Six quantum particles joined as a network of 10 bonds: bounds from springs

Six distinguishable particles of mass 1, except that numbers 1 and 4 have mass 2, move in the three-dimensional continuum at zero total momentum. They are bonded along 12, 14, 15, 16, 23, 26, 34, 36, 45, 46, and H = Σpᵢ²/2mᵢ + Σ_bonds v(r), with ħ = 1. Bound the ground-state energy E for v = −1/√r and v = r.

Bounds are rounded outwards (lower ones down, upper ones up), and the constants in their formulas in the safe direction. Percentages come from the printed numbers.

If the kinetic energy is at least Σap², with each p conjugate to its bond, then E is at least the sum of the lowest levels e(a) of ap² + v. The naive split divides each particle's 1/2m equally among its bonds. Any springs kr²/2 on the bonds give a split that wastes nothing: if their ground state has ⟨r²⟩ = (3/2)D on a bond, then a = kD²/2 and p = Σₗ⟨rₗ·r⟩pₗ/⟨r²⟩ (optimized Hall–Post). In the tables D, a and e are rounded down in turn, and sums count each bond of a row. For k = 1 the normal modes' z = ω² solve (z − 3)(2z² − 13z + 16)(2z² − 13z + 19) = 0, and are 1.65, 2.22, 3, 4.28, 4.85, so Σω = ΣD ≈ 8.78.
bonds | naive a | D | a
12, 34 | 1/16 + 1/6 = 11/48 | 0.86386 | 0.37312
14 | 1/16 + 1/16 = 1/8 | 0.64567 | 0.20844
15, 45 | 1/16 + 1/4 = 5/16 | 0.94365 | 0.44523
16, 46 | 1/16 + 1/8 = 3/16 | 0.79234 | 0.31390
23 | 1/6 + 1/6 = 1/3 | 1.01784 | 0.51799
26, 36 | 1/6 + 1/8 = 7/24 | 0.95708 | 0.45800

For v = −1/√r, scaling gives e(a) ≥ −0.438042/a^(1/3). The best springs obey k ∝ 1/D^(5/4), solved by iteration (0.05 s) and rounded.
bond | naive e | e at k = 1 | tuned k | D | a | e
12 (×2) | −0.7159 | −0.6085 | 0.58 | 1.1488 | 0.3827 | −0.6034
14 | −0.8761 | −0.7388 | 1 | 0.7396 | 0.2735 | −0.6749
15 (×2) | −0.6456 | −0.5737 | 0.5 | 1.2896 | 0.4157 | −0.5870
16 (×2) | −0.7654 | −0.6446 | 0.71 | 0.9740 | 0.3367 | −0.6297
23 | −0.6318 | −0.5455 | 0.42 | 1.4772 | 0.4582 | −0.5682
26 (×2) | −0.6606 | −0.5683 | 0.48 | 1.3265 | 0.4223 | −0.5839
Summing over bonds gives E ≥ −7.0829 (naive), −6.0745 (k = 1) and −6.0511 (tuned k). Parabolas α + 0.111 kr²/2 that touch v lie above it, so envelope theory gives Σα + (3/2)Σω ≤ −8.2979 + 9.9587 × √0.111, and E ≤ −4.9799. A Gaussian with variances sD has ⟨H⟩ ≤ 2.4897/s − 8.3172/s^(1/4), so E ≤ −5.8743 at s = 1.27. Write it as exp(−ρ²/4s). Any function of this hyperradius ρ sees at most −0.66392∇² − 16.019/√ρ in 15 dimensions, the operator that reproduces those terms, so E ≤ −5.9127. A sum of 50 Gaussians reaches −5.9713 (11 s).
Thus −6.0511 ≤ E ≤ −5.9713. Relative to the best upper bound, the three splits fall short by 19%, 1.7% and 1.3%, and the envelope misses by 17%. Tuning the springs closes 23% of the gap left at k = 1.

For v = r, scaling gives e(a) ≥ 2.3381 a^(1/3). The best springs obey k ∝ 1/√D, solved by iteration (0.05 s) and rounded.
bond | naive e | e at k = 1 | tuned k | D | a | e
12 (×2) | 1.430 | 1.68323 | 0.85 | 0.94153 | 0.37675 | 1.68868
14 | 1.169 | 1.38629 | 1 | 0.67653 | 0.22884 | 1.43012
15 (×2) | 1.586 | 1.78535 | 0.81 | 1.03796 | 0.43633 | 1.77337
16 (×2) | 1.338 | 1.58901 | 0.89 | 0.84791 | 0.31993 | 1.59912
23 | 1.621 | 1.87774 | 0.77 | 1.14019 | 0.50051 | 1.85638
26 (×2) | 1.550 | 1.80226 | 0.8 | 1.05859 | 0.44824 | 1.78936
Summing over bonds gives E ≥ 14.598 (naive), 16.98373 (k = 1) and 16.98756 (tuned k). Parabolas α + 0.989 kr²/2 that touch v lie above it, so envelope theory gives Σα + (3/2)Σω ≤ 6.000 + 12.060 × √0.989, and E ≤ 17.994. A Gaussian with variances sD has ⟨H⟩ ≤ 3.0149/s + 15.588 √s, so E ≤ 17.037 at s = 0.531. Functions of its hyperradius see at most −0.80398∇² + 4.0924 ρ in 15 dimensions, so E ≤ 17.025. A sum of 50 Gaussians reaches 17.008 (14 s).
Thus 16.98756 ≤ E ≤ 17.008. Relative to the best upper bound, the three splits fall short by 14%, 0.14% and 0.12%, and the envelope misses by 5.8%. Tuning the springs closes 16% of the gap left at k = 1.